¹⁰³Sn in the d5/2–g7/2–s1/2–d3/2–h11/2 shell model with a Gaussian force, spin 1/2

¹⁰³Sn is modelled as three neutrons outside an inert ¹⁰⁰Sn core, in the finite basis of the orbits 1d5/2, 0g7/2, 2s1/2, 1d3/2 and 0h11/2 at ε = 0, 0.2, 2.4, 2.6 and 3 MeV. They interact only through the force v exp(−r₁₂²/b²), for oscillator orbitals of length b, with v = −30 MeV in spin singlets and 0 MeV in triplets. Bound E, the lowest of the 20 levels with spin I = 1/2 and either parity.

Bounds are rounded outwards (lower ones down, upper ones up). Gaps come from the printed numbers, and each set of other percentages is rounded to sum to 100%, counting any unlisted rest.

Some diagonal elements of the interaction V, in MeV:
d5/2–d5/2, J = 0, 2, 4: −1.49, −0.56, −0.28
d5/2–g7/2, J = 1…6: 0, −0.09, −0.07, −0.21, −0.12, −0.74
d5/2–s1/2, J = 2, 3: −0.96, 0
g7/2–g7/2, J = 0, 2, 4, 6: −1.33, −0.64, −0.30, −0.16
g7/2–s1/2, J = 3, 4: 0, −0.44
s1/2–s1/2, J = 0: −1.53
Between J = 0 pairs in d5/2, g7/2, s1/2, d3/2, h11/2, V ≈ [−1.49, −0.48, −0.60, −1.22, −0.57; −0.48, −1.33, −0.21, −0.39, −1.26; −0.60, −0.21, −1.53, −0.49, −0.26; −1.22, −0.39, −0.49, −0.99, −0.47; −0.57, −1.26, −0.26, −0.47, −1.46].

Average over all determinants of (d5/2)³. Pair counts times means of the unrounded V are 3·(−0.451) for d5/2–d5/2. With Σε = 0, this centroid, taken without regard to spin, is −1.35.

H is the sum over 3 pairs of V + (ε₁ + ε₂)/2, whose lowest eigenvalues are at least −2.775 (J = 0⁺), −1.405 (J = 2⁺), −1.029 (J = 0⁺) and −0.857 (J = 4⁺). So E ≥ 3·(−2.775) ≥ −8.33. By Sasaki's bound one pair state holds at most (3 − 1)/2 = one pair, so filling the multiplets gives E ≥ 1·(−2.775) + 2·(−1.405) ≥ −5.59.

Minimizing ⟨H⟩ over two-body density matrices that obey necessary conditions gives a lower bound. Coupled to good angular momentum, the matrix has 160 entries, with ⟨I²⟩ = 3/4. D, Q and G require ⟨O†O⟩ ≥ 0 for O = aa, a†a† and a†a, and T1 and T2 require ⟨O†O + OO†⟩ ≥ 0 for a†a†a† and a†a†a, in blocks labelled by the rank and parity of O. Where a row's optimum clearly violates a block not yet imposed, one is named.
conditions | blocks, largest size | E ≥ | gap | violated eigenvalue | time
D | 17, 9 | −6.92 | 148% | G(1⁺): −0.24 | 30 ms
DQ | 34, 9 | −6.92 | 148% | G(1⁺): −0.24 | 80 ms
DG | 37, 14 | −3.82 | 67% | T2(5/2⁺): −0.0072 | 0.2 s
DQG | 54, 14 | −3.82 | 67% | T2(5/2⁺): −0.0072 | 0.1 s
+T1 | 81, 37 | −3.82 | 67% | T2(5/2⁺): −0.0072 | 1 s
+T2 | 112, 118 | −3.78 | 66% | – | 14 s
From above, diagonalization in the better parity sector (245 states, 30 ms) gives −1.28. So −3.78 ≤ E ≤ −1.28 MeV, with the lower bound from the +T2 row, whose own certificate isn't printed. Gaps to that upper bound are shares of 3.80 MeV, the depth of V's lowest eigenvalue.

In the trial state, the DQG certificate's squares make up its gap of 2.54 MeV (G 92%, D 8%). Of its 20 G blocks, these matter most. Listed, from unrounded values, are the lowest eigenvalue at the DQ optimum, the MeV lost if the block is dropped, its squares' value in the trial state, and the main transitions in its leading square.
block | eigenvalue | loss | value | transitions
(1⁺) | −0.24 | 0.65 | 0.98 | 30% h11/2→h11/2, 25% d3/2→d5/2, 16% g7/2→g7/2
(3⁺) | −0.24 | 0.12 | 0.68 | 45% h11/2→h11/2, 23% s1/2→d5/2, 20% d5/2→d5/2
(2⁺) | −0.12 | 0.019 | 0.29 | 24% d3/2→g7/2, 21% d3/2→d5/2, 19% g7/2→d5/2
(2⁻) | −0.04 | 0.018 | 0.06 | 94% h11/2→g7/2, 6% g7/2→h11/2
(3⁻) | −0.02 | 0.0084 | 0.03 | 61% h11/2→d5/2, 35% h11/2→g7/2
(4⁻) | −0.01 | 0.0066 | 0.08 | 41% h11/2→g7/2, 32% h11/2→d3/2, 15% h11/2→d5/2
(4⁺) | −0.12 | 0.0053 | 0.09 | 32% d3/2→d5/2, 25% s1/2→g7/2, 17% d3/2→g7/2

The orbits' occupations (uncertified), and the number of pairs in the fullest J = 0 state:
optimum | d5/2 | g7/2 | s1/2 | d3/2 | h11/2 | pairs
DQ | 1.47 | 0.76 | 0.15 | 0.27 | 0.36 | 2.56
DQG | 1.81 | 0.91 | 0.05 | 0.12 | 0.10 | 1.36
+T1 | 1.81 | 0.91 | 0.05 | 0.12 | 0.10 | 1.36
+T2 | 1.85 | 0.88 | 0.05 | 0.12 | 0.10 | 1.37
diagonalization | 1.39 | 1.27 | 0.09 | 0.23 | 0.02 | 0.08

The lowest level of each of these spins, with the same H, has these two lower bounds and upper bound:
I | DQG | +T2 | E ≤
1/2 | −3.82 | −3.78 | −1.28
3/2 | −3.79 | −3.73 | −1.98
5/2 | −3.73 | −3.63 | −2.67
7/2 | −3.61 | −3.46 | −2.59
9/2 | −3.44 | −3.22 | −1.52
11/2 | −3.18 | −2.89 | −1.48
13/2 | −2.78 | −2.48 | −1.10
These figures can't order I = 1/2, 3/2, 7/2, 9/2 or 11/2 against I = 5/2. Above the I = 5/2 level, I = 13/2 lies at 0.19 to 2.53 MeV.